Temple and Schur bounds for Fe₃Cu₂ as an edge-capped square

Sites 1, 2, 5 are Fe³⁺ (s = 5/2); sites 3, 4 are Cu²⁺ (s = 1/2). H = Σ J Sᵢ·Sⱼ over 6 bonds (model values, cm⁻¹):
J = 40 on 1–5, 2–5
J = 30 on 3–4
J = 20 on 1–4, 2–3
J = 9 on 1–2
Bound E(S), the lowest energy of total spin S, and find the ground state's spin.

Bounds are rounded outwards (lower ones down, upper ones up), and the squared elements w and the terms of Schur's sum are rounded up. Errors and differences come from the printed numbers.

With S(…) summing spins, H is H₀ = 9 S₁·S₂ + 40 S(1,2)·S₅ + 30 S₃·S₄ plus V = 20 S₁·S₄ + 20 S₂·S₃. If S(1,2), S(1,2,5) and S(3,4) have spins a, b and c, H₀ has Kambe's levels ε = −15.5 a(a+1) + 20 b(b+1) + 15 c(c+1) − 276.25. Piece by piece,
  20 S₁·S₄ ≥ −20×(1/2)×(5/2 + 1) = −35
  20 S₂·S₃ ≥ −20×(1/2)×(5/2 + 1) = −35
So V ≥ −35 − 35 = −70.

By Weyl, a sector's nth level is at least its nth ε − 70; ρ is this bound for n = 2. Its first Kambe state has ⟨H⟩ = η ≥ E, where each bond of V adds J × projection factors × the dot product of the groups it joins. V's squared elements w to other states follow from 6j symbols, and only nonzero ones are listed. Temple gives E ≥ η − Σw/(ρ − η) if η < ρ. The Schur complement gives E ≥ L if L < ρ and Σ w/(ε − 70 − L) ≤ η − L.

S = 3/2, 16 multiplets: (a, b, c) = (5, 5/2, 1) at ε = −536.25, (4, 3/2, 0) at −511.25, (4, 3/2, 1) at −481.25, (3, 1/2, 1) at −417.25, …
  η = −536.25 + 20×(6/7)×(1/2)×(−7/2) + 20×(6/7)×(1/2)×(−7/2) = −596.25, and ρ = −581.25.
  To (4, 3/2, 0) at −511.25: w = (20 + 20)²×55/144 < 611.2
  Temple: E ≥ −596.25 − 611.2/15 ≥ −637.00, worse than Weyl's −606.25.
  Schur: L = −614.59 works, as 611.2/33.34 ≤ 18.333 ≤ 18.34. Weyl's −606.25 is better.

S = 5/2, 21 multiplets: (a, b, c) = (5, 5/2, 0) at ε = −566.25, (5, 5/2, 1) at −536.25, (4, 3/2, 1) at −481.25, (4, 5/2, 0) at −411.25, …
  η = −566.25 + 0 + 0 = −566.25, and ρ = −606.25.
  To (4, 3/2, 1) at −481.25: w = (20 + 20)²×55/216 < 407.5
  To (4, 5/2, 1) at −381.25: w = (20 + 20)²×55/1008 < 87.31
  To (4, 7/2, 1) at −241.25: w = (20 + 20)²×5/1512 < 5.292
  Temple fails, as η ≥ ρ.
  Schur: L = −606.26 works, as 407.5/55.01 + 87.31/155.01 + 5.292/295.01 ≤ 7.408 + 0.564 + 0.018 = 7.99 ≤ 40.01. Only L < ρ stops L from rising, although V doesn't couple the first state to the second.

S = 7/2, 20 multiplets: (a, b, c) = (5, 5/2, 1) at ε = −536.25, (5, 7/2, 0) at −426.25, (5, 7/2, 1) at −396.25, (4, 5/2, 1) at −381.25, …
  η = −536.25 + 20×(6/7)×(1/2)×(5/2) + 20×(6/7)×(1/2)×(5/2) = −13815/28, between −493.393 and −493.392, and ρ = −496.25.
  To (5, 7/2, 1) at −396.25: w = (20 + 20)²×405/1568 < 413.3
  To (4, 7/2, 0) at −271.25: w = (20 + 20)²×5/2016 < 3.969
  Temple fails, as η ≥ ρ.
  Schur: L = −504.29 works, as 413.3/38.04 + 3.969/163.04 ≤ 10.865 + 0.025 = 10.89 ≤ 10.897.

Diagonalization certifies −603.1825 ≤ E(3/2) ≤ −603.1824. Errors from that upper end, relative to η − E ≈ −596.25 + 603.1824 = 6.9324, with Schur and Ritz keeping the lowest Kambe states exactly:
  Weyl: ≥ −606.25 (44%)
  Temple: ≥ −637.00 (488%)
  1 state: ≥ −614.59 (165%), ≤ −596.25 (100%)
  2 to 3 states: ≥ −603.40 (3.1%), ≤ −602.91 (3.9%)
  5 states: ≥ −603.209 (0.38%), ≤ −603.116 (0.96%)
  9 states: ≥ −603.1833 (0.013%), ≤ −603.1777 (0.068%)
Second-order perturbation theory, −596.25 − 611.2/25 ≈ −620.70, is too low by 253% of η − E.

For other spins Weyl gives E(1/2) ≥ −551.25 from (4, 3/2, 1), E(9/2) ≥ −466.25 from (5, 7/2, 1), E(11/2) ≥ −286.25 from (5, 9/2, 1), and no less for the rest. That leaves S = 3/2 and 5/2 open. With every sector diagonalized, E(3/2) ≤ −603.1824 and any other spin has E ≥ −569.88, so 3/2 is lowest, by at least 33.3024 cm⁻¹.